A band-filling lower bound for the infinite-U Hubbard model on the ruby lattice at n = 11/12

Spin-½ electrons move on an infinite two-dimensional lattice with sites A, B, C, D, E and F in each cell, and the operators c are projected so that no site is doubly occupied. Each cell's bonds, with the far end's cell offset in brackets, are of two types:
  α: A–B, A–F, B–C, C–D, D–E, E–F
  β: A–C(1,0), F–D(1,0), A–E(0,1), B–D(0,1), E–C(1,−1), F–B(1,−1)
Each site has four bonds.

  H = −Σ_bonds t T_ij,

with T_ij = Σ_σ (c†_iσ c_jσ + h.c.) and n_i = n_i↑ + n_i↓. Here t = −1. There are n = 11/12 electrons per site, or 11/2 per cell, and e is the ground-state energy per site. How well does Pauli's principle for the projected operators bound e?

Bounds are rounded outwards (lower ones down, upper ones up), and a tiny safety margin can shift even round values. Gaps and percentages come from the printed numbers.

All sites are equivalent, so a ground state averaged over lattice symmetries and spin rotations has ⟨n_iσ⟩ = 11/24. The projected operators obey {c_iσ, c†_jσ} = δ_ij (1 − n_i,−σ), so a level ε of the hopping matrix holds at most 13/24 of an electron of each spin. For any μ,
  e ≥ (11/12)μ + 2 avg f(ε), with f = min(0, τ) and τ = (13/24)(ε − μ),
where avg is the mean over the levels.

At wave vector k the levels solve ε⁶ − 12ε⁴ − (4 + 4 cos k₁ + 4 cos k₂ + 4 cos(k₁ − k₂))ε³ + (24 − 8 cos k₁ − 8 cos k₂ − 8 cos(k₁ − k₂))ε² − 6 + 4 cos k₁ + 4 cos k₂ + 2 cos 2k₁ − 4 cos(k₁ + k₂) + 4 cos(k₁ − k₂) + 2 cos 2k₂ − 4 cos(2k₁ − k₂) − 4 cos(k₁ − 2k₂) + 2 cos(2k₁ − 2k₂) = 0. Let w sum the products of t over the walks of j steps from A to each site. By j:
    1: −1 on B, F, E(0,1), C(1,0). Σw² = 4.
    2: 4 on A; 2 on D(0,1), D(1,0); 1 on F(−1,1), C, E, E(0,1), F(0,1), B(1,−1), B(1,0), C(1,0). Σw² = 32.
    3: −8 on 4 sites; −2 on 13 sites including the start; −1 on 6 sites. Σw² = 314.
    4: 32 on A; 20 on D(0,1), D(1,0); 14 on E(0,1), C(1,0); 13 on 6 sites; 6 on B, F; 4 on 3 sites; 3 on 12 sites; 2 on 6 sites; 1 on 6 sites. Σw² = 3488.
    5: −79 on E(0,1), C(1,0); −78 on B, F; −40 on A; −36 on D(0,1), D(1,0); −33 on 4 sites; −32 on D, D(1,1); −30 on 4 sites; −20 on 6 sites; −11 on C, E; −7 on 4 sites; −6 on F(−1,2), B(2,−1); −5 on 6 sites; −4 on 10 sites; −3 on 8 sites; −1 on 6 sites. Σw² = 42144.
    6: 314 on A; 220 on D(0,1), D(1,0); 188 on E(0,1), C(1,0); 164 on 4 sites; 160 on C, E; 120 on B, F; 80 on D(1,1); 74 on A(−1,1), A(1,−1); 68 on 4 sites; 60 on 8 sites; 50 on 4 sites; 40 on D(−1,1), D(1,−1); 32 on 3 sites; 28 on 4 sites; 16 on 4 sites; 12 on D(−1,2), D(2,−1); 8 on 12 sites; 6 on 6 sites; 4 on 14 sites; 1 on 6 sites. Σw² = 540250.
The moment M_j = avg ε^j is (−1)^j w at the start, and M_2j = Σw². These and longer walks give M_1 = 0, M_2 = 4, M_3 = 2, M_4 = 32, M_5 = 40, M_6 = 314, M_7 = 616 and M_8 = 3488.

A site's |t| add up to 4, so x = ε/4 lies in [−1, 1], and any polynomial p(x) ≤ f there gives a bound. It suffices that p ≤ 0 and p ≤ τ, which exact root isolation confirms. The mean of x^j is M_j/4^j, shown rounded where it is long.
  μ = 4: τ = (13/24)ε − 13/6, p = 2.167x − 2.168, and 11/3 + 2(−2.168) gives e ≥ −0.6694.
  μ = 2.5: τ = (13/24)ε − 65/48, p = −0.517x⁴ − 0.419x³ + 0.014x² + 2.207x − 1.36, and 55/24 + 2(−1.36 + 0.014 × 0.25 − 0.419 × 0.03125 − 0.517 × 0.125) gives e ≥ −0.5768.
  μ = 2.8: τ = (13/24)ε − 91/60, p = −0.352x⁶ − 0.456x⁵ − 0.087x⁴ + 0.073x³ + 0.019x² + 2.164x − 1.518, and 77/30 + 2(−1.518 + 0.019 × 0.25 + 0.073 × 0.03125 − 0.087 × 0.125 − 0.456 × 5/128 − 0.352 × 0.076660) gives e ≥ −0.5667.
For the last, with each entry rounded from its exact value:
ε | τ | f | p
−4 | −3.683 | −3.683 | −3.719
−3 | −3.142 | −3.142 | −3.143
−2 | −2.600 | −2.600 | −2.601
−1 | −2.058 | −2.058 | −2.059
0 | −1.517 | −1.517 | −1.518
1 | −0.975 | −0.975 | −0.976
2 | −0.433 | −0.433 | −0.447
3 | 0.108 | 0 | −0.052
4 | 0.650 | 0 | −0.157

Upper bounds come from trial states. Uncorrelated sites, filled at random, have energy 0. A Fermi sea with one fixed spin direction on each site (a net spin of 0.46 per site) gives e ≤ −0.2976. Separate strips holding 11/12 of the bonds, in matrix-product states of bond dimension 50, give e ≤ −0.2862. A gap is the distance from a lower bound to −0.2976, relative to the energy 0.2976 gained over the uncorrelated sites.

Higher degrees use longer walks:
highest degree allowed | μ | lower bound | gap | seconds
2 | 4 | −0.6694 | 125% | 0.2
4 | 2.5 | −0.5768 | 94% | 0.1
6 | 2.8 | −0.5667 | 90% | 0.1
8 | 2.56 | −0.5568 | 87% | 0.1
12 | 2.59 | −0.5500 | 85% | 0.2
16 | 2.59 | −0.5482 | 84% | 0.3
24 | 2.6 | −0.5467 | 84% | 0.6

Without the projection, the degree-24 bound on the free band is −1.6607, a gap of 458%. The table's last row closes 82% of that.

Anderson's bound instead spreads one cell of H − μN over equivalent terms of an operator h on the sites A01 F01 E02 B10 C11 D11, numbered from 1, and takes its lowest level over all particle numbers. Sites are named by position, so B10 is site B of cell (1,0). The best weights, at μ = 4, round to
  h = 6(T_12 + T_56)/2 + 5.47(T_13 + T_24 + T_35 + T_46)/4 + 0.53(T_15 + T_26)/2 − 18.53(n_1 + n_2 + n_5 + n_6)/4 − 5.47(n_3 + n_4)/2.
With 0, 1, 2, … electrons the lowest levels are about 0.00, −8.07, −15.97, −20.07, −22.81, −24.000, −24.000. The proved minimum gives e ≥ [−24.0001 + 4 × 5.5]/6 ≥ −0.3334.
Below, n varies, and new upper bounds are from mean-field states.
n | no projection | degree 24 | cluster | upper bound
1/8 | −0.3651 | −0.3644 | −0.3751 | −0.3506
1/4 | −0.7036 | −0.6928 | −0.7501 | −0.6124
1/2 | −1.2349 | −1.1436 | −1.1555 | −0.8266
3/4 | −1.5998 | −1.0199 | −0.8565 | −0.6892
7/8 | −1.6524 | −0.7278 | −0.5001 | −0.4227
11/12 | −1.6607 | −0.5467 | −0.3334 | −0.2976
The cluster beats the degree-24 bound at n = 3/4, 7/8 and 11/12.

Result: −0.3334 ≤ e ≤ −0.2976, a gap of 12%. The lower bound comes from the cluster, as worked above.